Moment hierarchy for the spin-5/2 Heisenberg model on the frustrated bilayer anisotropic triangular lattice, J = (1, 0.5, 1, −0.5, 1)

Spins 5/2 sit on the infinite frustrated bilayer anisotropic triangular lattice. Its 2D cell has two sites (A1, A2), and A1(0,1) is A1 shifted by (0,1) cells. Each cell's 13 bonds form five symmetry classes:
class 1, J₁ = 1: A1–A1(0,1), A1–A1(1,−1), A2–A2(0,1), A2–A2(1,−1) (in a layer, making separate nets)
class 2, J₂ = 0.5: A1–A1(1,0), A2–A2(1,0) (in a layer, making chains)
class 3, J₃ = 1: A1–A2 (rungs, making dimers)
class 4, J₄ = −0.5: A1–A2(0,1), A1–A2(0,−1), A1–A2(1,−1), A1–A2(−1,1) (diagonals between the layers, making separate nets)
class 5, J₅ = 1: A1–A2(1,0), A1–A2(−1,0) (diagonals between the layers, making chains)
H = Σ J Sᵢ·Sⱼ counts each bond once, with ħ = 1. Bound the ground-state energy per site, e.

Bounds and proved ranges are rounded outwards (lower ends down, upper ends up), and a tiny safety margin can shift even round values. Gaps and percentages come from the printed numbers.

Let c₁, c₂, c₃, c₄, c₅ be the means of ⟨S·S⟩ over each class. Then e = 2c₁ + 0.5 c₂ + 0.5 c₃ − c₄ + c₅. Adding angular momenta shows −c₄ ≥ −25/4 on a bond, 4c₁ ≥ −55/2 on a four-arm star (A1, A1(0,1), A1(0,−1), A1(1,−1), A1(−1,1)), 4c₁ + 2c₅ ≥ −40 on a six-arm star (A1, A1(0,1), A1(0,−1), A2(1,0), A2(−1,0), A1(1,−1), A1(−1,1)) and 2c₂ + 2c₃ + 2c₅ ≥ −35/2 on a tetrahedron (A1, A2, A1(1,0), A2(1,0)). Multiplying by 1, 0.25, 0.25 and 0.25 and summing gives e ≥ −27.5000.

Any state bounds e from above. These repeat a unit along the given cell vectors, perhaps with commuting or disjoint gates on top, so that interval arithmetic can evaluate them on the infinite lattice.
optimized unit | repeated by | e ≤
four unentangled spins | (1,0) (1,−2) | −25 + 10⁻⁶
four spins with 26 commuting gates exp(−iθSᶻSᶻ), one a bond, in local axes | (1,0) (1,−2) | −25.5973
two 6-site clusters | (2,−2) (1,2) | −25.2606
four 6-site clusters joined by twelve 2-site gates | (3,0) (2,−4) | −25.3602

The matrix ⟨P†Q⟩ over any list of operators is positive semidefinite in every state. A ground state averaged over symmetries keeps its energy, so entries can be equated under translations and 8 point operations, and many vanish or coincide by spin symmetries and time reversal. Optimizing over the remaining entries, or moments, is a semidefinite program, whose dual certificate is verified in interval arithmetic. The list is centred on A1, with 1 included, and reach is the sum of an operator's sites' distances from the centre, in bonds. For example, with A1, A1(0,1), A1(1,0) as sites 0 to 2, the matrix's real part, summed over components, includes
P \ Q | S₀ | S₁ | S₂ | iS₀×S₁ | iS₀×S₂
S₀ | 35/4 | c₁ | c₂ | −c₁ | −c₂
S₁ | c₁ | 35/4 | c₁ | c₁ | 0
S₂ | c₂ | c₁ | 35/4 | 0 | c₂
iS₀×S₁ | −c₁ | c₁ | 0 | 1225/16 − c₁ − ⟨(S₀·S₁)²⟩ | (35/4)c₁ − Re⟨(S₀·S₁)(S₀·S₂)⟩
iS₀×S₂ | −c₂ | 0 | c₂ | (35/4)c₁ − Re⟨(S₀·S₁)(S₀·S₂)⟩ | 1225/16 − c₂ − ⟨(S₀·S₂)²⟩

rung | operators added (how many) | moments | e ≥ | relative gap to −25.5973 | uncertified c₁, c₂, c₃, c₄, c₅ | seconds
1 | Sᵢ to reach 1 (14) | 13 | −35.0001 | 37% | −8.75, 8.75, −8.75, 8.75, −8.75 | <0.1
2 | Sᵢ to reach 3 (74) | 73 | −35.0001 | 37% | −8.75, 8.75, −8.75, 8.75, −8.75 | <0.1
3 | Sᵢ·Sⱼ on bonds to reach 2 (55) | 221 | −35.0001 | 37% | −8.75, 8.75, −8.75, 8.75, −8.75 | <0.1
4 | Sᵢ×Sⱼ on bonds to reach 2 (55) | 378 | −25.8986 | 1.2% | −6.51, 6.15, −6.54, 6.17, −6.50 | 0.3
5 | rank-2 SᵢSⱼ on bonds to reach 2 (55) | 378 | −25.8985 | 1.2% | −6.51, 6.15, −6.54, 6.17, −6.50 | 0.4
6 | products of spins two steps apart to reach 2 (180) | 1381 | −25.8218 | 0.88% | −6.49, 6.15, −6.54, 6.17, −6.47 | 3
7 | Sᵢ to reach 6 (254); Sᵢ·Sⱼ on bonds to reach 4 (187); Sᵢ×Sⱼ on bonds to reach 4 (187); rank-2 SᵢSⱼ on bonds to reach 4 (187) | 4119 | −25.7794 | 0.71% | −6.48, 6.15, −6.53, 6.17, −6.46 | 54
Rank 2 is the symmetric traceless part of the tensor product, and pairs two steps apart get all three products. The levels of a bond require −c₂ ≥ −6.25, but rungs 1, 2 and 3 have −8.75, −8.75 and −8.75. Rung 4 has −6.15. Here and below, a list inherits the bound of any list that it contains, where that is higher than its own solve gave.

Starting from rung 6's −25.8218, each group of operators is either dropped or extended by one shell, and the extensions' gains were used to choose rung 7:
operators | e ≥ if dropped | next reach (how many) | moments | e ≥ if extended
Sᵢ | −31.6328 | 4 (122) | 1429 | −25.7986
Sᵢ·Sⱼ on bonds | −26.1024 | 3 (127) | 1785 | −25.8218
Sᵢ×Sⱼ on bonds | −26.1024 | 3 (127) | 2185 | −25.8198
rank-2 SᵢSⱼ on bonds | −25.8218 | 3 (127) | 2589 | −25.8218
products of spins two steps apart | −25.8985 | 3 (540) | 3165 | −25.8214
Dropping Sᵢ costs most, 5.811 or 2588% of that rung's gap. Of the extensions that were run, that of Sᵢ gains most, 0.0232 or 10% of that rung's gap. Adding Sᵢ×Sⱼ on bonds gained 9.1015 at first, but only 0.2806 of that is lost by dropping them now.

Rung 7 raises the −27.5000 worked out above to −25.7794, with a separate certificate that isn't printed. So −25.7794 ≤ e ≤ −25.5973, which is 0.5973 to 0.7794 below the unentangled state's −25. Minimizing and maximizing a mean under rung 6 and e ≤ −25.5973 bounds it too.
symmetry-averaged mean | rung 7, uncertified | best trial state | proved range
c₁ | −6.478 | −6.428 | −6.618 to −6.271
c₂ | 6.146 | 6.182 | 5.851 to 6.246
c₃ | −6.534 | −6.449 | not run
c₄ | 6.167 | 6.182 | not run
c₅ | −6.462 | −6.426 | −6.774 to −6.052
S·S on A1–A1(1,1) (2 steps) | −6.053 | not run | −6.393 to −5.508
S·S on A1–A1(1,−2) (2 steps) | 6.098 | not run | ≥ 5.710
S·S on A1–A1(2,1) (3 steps) | −6.003 | not run | −6.487 to −4.812
S·S on A1–A1(1,2) (3 steps) | 6.000 | not run | not run
S·S on A1–A1(2,2) (4 steps) | 5.986 | not run | not run

At other values of J₂, rung 6 and a state with commuting gates, its repeating unit and angles chosen afresh for each row, give these bounds, beside some of the rung's uncertified means:
J₂ | e ≥ | e ≤ | relative gap | c₂ | S·S on A1–A1(1,1)
−0.1 | −29.5223 | −29.3092 | 0.73% | 6.18 | −6.14
0.1 | −28.2869 | −28.0713 | 0.77% | 6.17 | −6.12
0.3 | −27.0532 | −26.8340 | 0.82% | 6.16 | −6.10
0.7 | −24.5932 | −24.3613 | 0.95% | 6.13 | −6.04
0.9 | −23.3687 | −23.1261 | 1.0% | 6.11 | −6.00
1.3 | −20.9399 | −20.6583 | 1.4% | 6.02 | −5.84